Bounds on the magnetization curve of the spin-1 Heisenberg antiferromagnet on the bilayer star lattice, J = (1, 1/3, 1/2)

Spins 1 sit on the infinite bilayer star lattice. Its 2D cell has twelve sites (A1 to A12), and A5(0,−1) is A5 shifted by (0,−1) cells. Each cell's 24 bonds form three symmetry classes:
class 1, J₁ = 1: A1–A3, A1–A12, A2–A7, A2–A9, A3–A12, A4–A5, A4–A8, A5–A8, A6–A10, A6–A11, A7–A9, A10–A11 (in a layer, making triangles)
class 2, J₂ = 1/3: A1–A5(0,−1), A2–A6(0,−1), A3–A4, A7–A11(−1,0), A8–A12(1,0), A9–A10 (in a layer, making dimers)
class 3, J₃ = 1/2: A1–A2, A3–A9, A4–A10, A5–A6, A7–A12, A8–A11 (rungs, making dimers)
H = Σ J Sᵢ·Sⱼ − h Σ Sᶻᵢ counts each bond once, with ħ = 1. Bound the ground-state energy per site e at every h ≥ 0, and the field h* at which all spins become polarized.

Decimal bounds and ranges are rounded outwards (lower ends down, upper ends up). Gaps come from the rounded bounds.

Let c₁, c₂, c₃ be the mean of ⟨S·S⟩ over each class, and m that of ⟨Sᶻ⟩. Then e = c₁ + (1/6)c₂ + (1/4)c₃ − hm. A piece with total spin T has Tᶻ ≤ T, so any rising line under its levels, plotted against T, is an operator inequality in Tᶻ. Averaged over the piece's symmetry copies, it holds for these means in any state. S₁, S₂, … are a piece's spins as listed, and a sum of spins shares its letter with its quantum number.

The bond A1–A3 has levels −2, −1, 1 at T = 0, 1, 2, so c₁ ≥ max[−2, 2m − 2, 4m − 3].
The bond A1–A5(0,−1) likewise gives c₂ ≥ max[−2, 2m − 2, 4m − 3].
The bond A1–A2 likewise gives c₃ ≥ max[−2, 2m − 2, 4m − 3].
(a) On the triangle {A1, A3, A12}, T = S₁+S₂+S₃ gives S₁·S₂ + S₁·S₃ + S₂·S₃ = (1/2)T(T+1) − 3. Its lowest level for each T is −3, −2, 0, 3 at T = 0, 1, 2, 3, and Tᶻ averages to 3m. So
  3c₁ ≥ max[−3, 3m − 3, 6m − 4, 9m − 6].
(b) On the square {A1, A6(0,−1), A2, A5(0,−1)} (opposite corners first), K = S₁+S₂, L = S₃+S₄ and T = K+L give K·L = (1/2)T(T+1) − (1/2)L(L+1) − (1/2)K(K+1). Its lowest level for each T is −6, −5, −3, 0, 4 at T = 0, 1, 2, 3, 4, and Tᶻ averages to 4m. So
  2c₂ + 2c₃ ≥ max[−6, 4m − 6, 8m − 7, 12m − 9, 16m − 12].
(c) On the 5-site piece {A1, A2, A5(0,−1), A3, A12}, K = S₄+S₅, L = S₂+S₃+K and T = S₁+L give 2S₁·L + S₄·S₅ = T(T+1) − L(L+1) + (1/2)K(K+1) − 4. Its lowest level for each T is −6, −8, −9, −9, −1, 9 at T = 0, 1, 2, 3, 4, 5, and Tᶻ averages to 5m. So
  5c₁ + 2c₂ + 2c₃ ≥ max[−9, 40m − 33, 50m − 41].

Minimizing e under these, with c₁ ≤ 1, c₂ ≤ 1, c₃ ≤ 1 and |m| ≤ 1, gives a broken line:
h | optimal c₁, c₂, c₃ | optimal m | e ≥
0 to 3/4 | −1, 0, −2 | 0 | −3/2
3/4 to 3/2 | −7/9, −1, −14/9 | 2/9 | −4/3 − (2/9)h
3/2 to 11/6 | −3/4, −1, −3/2 | 1/4 | −31/24 − (1/4)h
11/6 to 17/6 | −2/3, −5/6, −4/3 | 1/3 | −41/36 − (1/3)h
17/6 to 10/3 | −1/3, −1/2, −1 | 1/2 | −2/3 − (1/2)h
10/3 to 13/3 | 0, −1/6, −1/3 | 2/3 | −1/9 − (2/3)h
13/3 to 14/3 | 1/4, 0, 0 | 3/4 | 1/4 − (3/4)h
above 14/3 | 1, 1, 1 | 1 | 17/12 − h
As e is concave in h, and its slope is at least −1, only the corners need proof, each by a positive combination of the inequalities. For example:
  h = 0: e = (1/12)c₃ + (7/12)c₁ + (1/12)(5c₁ + 2c₂ + 2c₃) ≥ −1/6 − 7/12 − 3/4 = −3/2
  h = 17/6: e = (1/12)(c₃ − 2m) + (c₁ − 2m) + (1/6)(c₂ + c₃ − 4m) ≥ −1/6 − 4/3 − 7/12 = −25/12
  h = 14/3: e = (1/6)(c₂ − 4m) + (1/4)(c₃ − 4m) + (c₁ − 3m) ≥ −1/2 − 3/4 − 2 = −13/4

Trial states give upper bounds. In the cone state the spins have azimuth 0° at A1, 180° at A2, 120° at A3, 300° at A4, 180° at A5, 0° at A6, 60° at A7, 60° at A8, 300° at A9, 120° at A10, 240° at A11, 240° at A12 in every cell, and one polar angle θ. So e ≤ −(11/12) sin²θ + (17/12) cos²θ − h cos θ, which is least at cos θ = (3/14)h, up to 1.
State 1 has each class-1 triangle at its lowest level with T = Tᶻ = 0: c₁ = −1, c₂ = 0, c₃ = 0 and m = 0, so e ≤ −1.
State 2 has all spins up: c₁ = 1, c₂ = 1, c₃ = 1 and m = 1, so e ≤ 17/12 − h.

The pieces are added one at a time below. Gaps are relative to 1.000, the size of the trial energy at h = 0. The last column is what the inequalities allow once e is at most the trial energy, before that is rounded.
h | e ≥ from bonds | with (a) | with (b) | with (c) | e ≤ | gap | m over its saturated value
0 | −2.834 | −1.834 | −1.667 | −1.500 | −1.000 (state 1) | 50% | ≤ 0.39
1 | −2.834 | −1.834 | −1.667 | −1.556 | −1.023 (cone) | 53% | ≤ 0.57
2 | −2.834 | −1.889 | −1.806 | −1.806 | −1.345 (cone) | 46% | ≤ 0.71
3 | −2.917 | −2.250 | −2.167 | −2.167 | −1.880 (cone) | 29% | 0.16 to 0.83
4 | −3.417 | −2.806 | −2.778 | −2.778 | −2.630 (cone) | 15% | 0.46 to 0.93

Above h = 14/3 the lower bound equals the polarized state's energy, so h* ≤ 14/3 < 4.667. The cone is lower than that state up to h = 14/3. So h* = 14/3 exactly.